Casimir inequalities for a spin-½ Heisenberg strip with five sites, one pentagon and one pendant spin per cell

Each cell n ∈ ℤ has spins aₙ, bₙ, cₙ, dₙ and fₙ of length ½ (ħ = 1), and

H = Σₙ [3 aₙ·bₙ + 4 (aₙ·cₙ + cₙ·aₙ₊₁ + bₙ·dₙ + dₙ·fₙ + dₙ·aₙ₊₁)].

Bound the ground-state energy per cell, e, in exact rationals by adding angular momenta.

Bounds and percentage ranges are rounded outwards (lower ends down, upper ends up), but a fraction's decimal after ≈ is rounded to the nearest. The gap and percentages come from the printed bounds.

Averaged over n, let x = ⟨aₙ·bₙ⟩, y = ⟨aₙ·cₙ⟩, z = ⟨cₙ·aₙ₊₁⟩, u = ⟨bₙ·dₙ⟩, v = ⟨dₙ·fₙ⟩ and w = ⟨dₙ·aₙ₊₁⟩, so that e = 3x + 4y + 4z + 4u + 4v + 4w. A block here is two groups of spins, with one coupling inside each and one between them. The pairs in a group of total length A add up to [A(A + 1) − Σs(s + 1)]/2, and groups of lengths A ≥ B have a scalar product in [−B(A + 1), AB]. A block's lowest level is a linear inequality on the means, and a linear program combines these.

Single bonds give x ≥ −3/4, y ≥ −3/4, z ≥ −3/4, u ≥ −3/4, v ≥ −3/4 and w ≥ −3/4, so e ≥ −9/4 − 3 − 3 − 3 − 3 − 3 = −69/4 = −17.25.

Blocks of three spins:
- a₂·(c₁ + b₂) ≥ −½×(1 + 1), so x + z ≥ −1 (the last optimum had −3/2).
- c₁·(a₁ + a₂) ≥ −½×(1 + 1), so y + z ≥ −1 (was −3/2).
- a₂·(d₁ + c₂) ≥ −½×(1 + 1), so y + w ≥ −1 (was −3/2).
- d₁·(b₁ + f₁) ≥ −½×(1 + 1), so u + v ≥ −1 (was −3/2).
- d₁·(b₁ + a₂) ≥ −½×(1 + 1), so u + w ≥ −1 (was −3/2).
- d₁·(f₁ + a₂) ≥ −½×(1 + 1), so v + w ≥ −1 (was −3/2).
Then e = 3(x + z) + (y + z) + 3(y + w) + (7/2)(u + v) + (1/2)(u + w) + (1/2)(v + w) ≥ −3 − 1 − 3 − 7/2 − 1/2 − 1/2 = −23/2 = −11.5. An optimal point is x = −1/2, y = −1/2, z = −1/2, u = −1/2, v = −1/2, w = −1/2.

Blocks of four spins:
- a₂·(c₁ + b₂ + c₂) ≥ −½×(3/2 + 1), so x + y + z ≥ −5/4 (was −3/2).
- d₁·(b₁ + f₁ + a₂) ≥ −½×(3/2 + 1), so u + v + w ≥ −5/4 (was −3/2).
Then e = 3(x + y + z) + (y + z) + 4(u + v + w) ≥ −15/4 − 1 − 5 = −39/4 = −9.75. An optimal point is x = −1/4, y = −3/4, z = −1/4, u = −3/4, v = −1/4, w = −1/4. Such blocks of five or six gain nothing in x, y, z, u, v and w alone.

Bring in the uncoupled p = ⟨fₙ·aₙ₊₁⟩, q = ⟨bₙ·fₙ⟩, r = ⟨bₙ·aₙ₊₁⟩ and t = ⟨aₙ·aₙ₊₁⟩, which must cancel in the end:
- With a₁ + b₁ of length 0 or 1, −2 a₂·(a₁ + b₁) + a₁·b₁ is at least 0 − 3/4 = −3/4 or −1 + 1/4 = −3/4, so x − 2r − 2t ≥ −3/4.
- (a₁ + c₁ + a₂)² ≥ 3/4 (spin ½ or more) puts its three pairs' sum at or above (3/4 − 3×3/4)/2, so y + z + t ≥ −3/4.
- With b₁ + f₁ + a₂ of length ½ or 3/2, 3 d₁·(b₁ + f₁ + a₂) + b₁·f₁ + b₁·a₂ + f₁·a₂ is at least −9/4 − 3/4 = −3 or −15/4 + 3/4 = −3, so 3u + 3v + 3w + p + q + r ≥ −3.
- With b₁ + a₂ of length 0 or 1, −2 f₁·(b₁ + a₂) + b₁·a₂ is at least 0 − 3/4 = −3/4 or −1 + 1/4 = −3/4, so −2p − 2q + r ≥ −3/4.
Then e = 2(x + y + z) + (x − 2r − 2t) + 2(y + z + t) + (4/3)(3u + 3v + 3w + p + q + r) + (2/3)(−2p − 2q + r) ≥ −5/2 − 3/4 − 3/2 − 4 − 1/2 = −37/4 = −9.25. An optimal point is x = −1/4, y = −3/4, z = −1/4, u = −1/8, v = −3/4, w = −1/4, p = 1/4, q = 1/8, r = 0, t = 1/4.

All two-group blocks of up to six among seven consecutive spins (ordered a₁, b₁, c₁, d₁, f₁, a₂, …), with 30 unknowns, give e ≥ −9.1219 from 21 inequalities, a separate certificate that is not printed. The uncoupled p, q, r and t were picked with hindsight, by trying subsets of the means in this program's certificate.

From above, take products of blocks in which two groups at full length are coupled to their least total spin. The projection theorem gives the moments, and a bond between blocks has their product. Periods of 1 and 2 cells were searched.
- Single spins, repeated every cell: point a₁, b₁, f₁ up and c₁, d₁ down. Then x = 1/4, y = −1/4, z = −1/4, u = −1/4, v = −1/4 and w = −1/4, so e ≤ −17/4 = −4.25.
- Pairs, repeated every cell: couple a₁ with c₁ to a singlet, so that ⟨a₁·c₁⟩ = −3/4; likewise d₁ with f₁; point b₁ up. Then x = 0, y = −3/4, z = 0, u = 0, v = −3/4 and w = 0, so e ≤ −6.
- Up to five spins, repeated every two cells: couple b₁ + f₁ (spin 1) with d₁ to total spin ½, pointing down, so that, for example, ⟨b₁·d₁⟩ = −1/2, ⟨bᶻ₁⟩ = −1/3 and ⟨dᶻ₁⟩ = 1/6; likewise c₁ + c₂ with a₂, pointing down; couple b₂ + f₂ + a₃ (spin 3/2) with d₂ to total spin 1, pointing up, so that, for example, ⟨b₂·d₂⟩ = −5/12, ⟨bᶻ₂⟩ = 5/12 and ⟨dᶻ₂⟩ = −1/4. Then x = (−5/36 + 5/72)/2 = −5/144, y = (−5/36 − 1/2)/2 = −23/72, z = (−1/2 − 5/36)/2 = −23/72, u = (−1/2 − 5/12)/2 = −11/24, v = (−1/2 − 5/12)/2 = −11/24 and w = (1/36 − 5/12)/2 = −7/36, so e ≤ −341/48 ≈ −7.1042.

Numerically, locally translation-invariant density matrices on 11 spins certify e ≥ −8.297 (0.8 s for the best cluster tried), and a matrix-product state of bond dimension 32 certifies e ≤ −8.196 (1 s). The gap between the rational bounds −9.1219 (from all two-group blocks) and −341/48 is 2.02, about 25% of |e| ≈ 8.196. By the numerical bounds, the rational lower bound's own error is 40 to 46% of that gap.

The matrix-product state has x = −0.308, y = −0.379, z = −0.382, u = −0.348, v = −0.582, w = −0.127, p = 0.069, q = 0.221, r = −0.030 and t = 0.123 (uncertified). Its excess over −37/4 is the sum of each inequality's slack times its multiplier:

inequality | slack | multiplier | product
x + y + z ≥ −5/4 | 0.181 | 2 | 0.362
x − 2r − 2t ≥ −3/4 | 0.256 | 1 | 0.256
y + z + t ≥ −3/4 | 0.112 | 2 | 0.224
3u + 3v + 3w + p + q + r ≥ −3 | 0.089 | 4/3 | 0.119
−2p − 2q + r ≥ −3/4 | 0.140 | 2/3 | 0.093

These products, from the rounded means, add up to 1.054.

With coupling J on the y, z, u, v and w bonds, e = 3x + Jy + Jz + Ju + Jv + Jw. Leaving out the uncoupled pairs, the inequalities above give:

J | optimal x, y, z, u, v, w | e ≥
0 to 3 | −3/4, −1/4, −1/4, −1/4, −3/4, −1/4 | −9/4 − (7/4)J
3 to 12 | −1/4, −1/4, −3/4, −3/4, −1/4, −1/4 | −3/4 − (9/4)J